A donor beside a square quantum well in a magnetic field

An electron between hard walls at z = 0 and 1.5 has H = ½(p + A)² − 1/r, with r measured from z = −0.375 on the axis, and A = 2.5(−y, x), in effective atomic units. In the continuum, enclose E, the lowest level with L_z = 0, measured from (2/9)π² + 2.5.

Bounds are rounded outwards (lower ones down, upper ones up), with the costs Δ rounded down, and θ and the lowest K up. Percentages come from the printed bounds, and the one after “at most” is rounded up.

With ρ the distance in the plane, 1/r ≤ 1/ρ, and dropping the diamagnetic term gives the two-dimensional level n = 1/2, E ≥ −2 − 2.5, the last term being B(L_z − 1)/2.

Subband n is sin(nπz/1.5). The next six subbands, 2, 3, 4, 5, 6 and 7, cost 3, 8, 15, 24, 35 and 48 times (2/9)π² more than the lowest, or at least Δ = 6.57, 17.5, 32.8, 52.6, 76.7 and 105. Hydrogen's ground state and the diamagnetic inequality give ⟨1/r⟩ ≤ √(2⟨K⟩) for the whole kinetic energy K. The ratio of that bound to K's excess over the threshold falls as K grows. So in the higher subbands it is greatest at their lowest K, about 11.3, where it's √22.6/6.57 ≤ θ = 0.73. So 0.27Δ is left after the attraction. Let V(ρ) be the elements of 1/r from the lowest subband, with V₁ the diagonal one. Keeping that subband alone, the planar well of depth V₁ bounds E from above. Completing a square with each higher subband's remaining cost gives the deeper well W = V₁ + ΣV²/(0.27Δ), which bounds it from below. The table shows three of the V. Its W sums five, unrounded, and charges the rest of the variance to the sixth Δ.
ρ | 1/ρ | V₁ | V to 2 | V to 3 | V to 4 | variance of 1/r | W | 0.58/ρ − 1.039 + 3.125ρ²
0.06 | 16.7 | 0.948 | 0.25 | 0.076 | 0.044 | 0.070 | 0.984 | 8.64
0.08 | 12.5 | 0.946 | 0.25 | 0.075 | 0.044 | 0.069 | 0.982 | 6.23
0.1 | 10.0 | 0.944 | 0.24 | 0.074 | 0.043 | 0.068 | 0.979 | 4.79
0.2 | 5.00 | 0.929 | 0.23 | 0.067 | 0.038 | 0.061 | 0.961 | 1.99
0.3 | 3.33 | 0.905 | 0.22 | 0.057 | 0.032 | 0.051 | 0.932 | 1.18
0.5 | 2.00 | 0.843 | 0.17 | 0.036 | 0.020 | 0.032 | 0.860 | 0.902
0.7 | 1.43 | 0.773 | 0.13 | 0.021 | 0.012 | 0.018 | 0.783 | 1.32
1 | 1.00 | 0.671 | 0.088 | 0.0073 | 0.0062 | 0.0079 | 0.675 | 2.67
The last column is proved to exceed W, so E ≥ −2.5 + 1.039 − 0.58²/(2·0.5²) ≥ −2.134. The mean squared separation along z is 2.25·(31/48 − 0.5/π²) ≈ 1.34, so far out V₁ ≈ 1/ρ − 0.670/ρ³.

Fine staircases put V₁'s level between −0.8299 and −0.8194, so E ≤ −0.8194. All the V² add up to the variance of 1/r in the lowest subband, so W's sum can stop after a few terms, with the remainder charged to the next Δ:
terms | next Δ | lower | gap/binding | seconds
0 | 6.57 | −0.8485 | 3.6% | 0.5
1 | 17.5 | −0.8475 | 3.4% | 0.6
2 | 32.8 | −0.8475 | 3.4% | 0.5
3 | 52.6 | −0.8475 | 3.4% | 0.5
5 | 105 | −0.8475 | 3.4% | 0.6
So one subband misses at most 3.5% of the binding energy, which is taken at the upper bound. The staircases' own error is 37% of the last gap.

The one-subband state has ⟨ρ⟩ ≈ 0.550 and ⟨V₁⟩ ≈ 0.821, and ⟨V²⟩/Δ is 0.030/6.57 ≈ 0.0046 for 2, 0.0018/17.5 ≈ 1.0e-4 for 3, 5.8e-4/32.8 ≈ 1.8e-5 for 4, 1.1e-4/52.6 ≈ 2.1e-6 for 5 and 5.7e-5/76.7 ≈ 7.4e-7 for 6 (uncertified).

Scaling the whole geometry, with each E measured from its own subband:
width | θ | lower | upper | gap/binding
0.45 | 0.2 | −1.75486 | −1.74934 | 0.32%
0.9 | 0.41 | −1.1966 | −1.1850 | 0.98%
1.2 | 0.56 | −0.9881 | −0.9707 | 1.8%
1.5 | 0.73 | −0.8475 | −0.8194 | 3.4%
1.8 | over 0.75 | not tried | – | –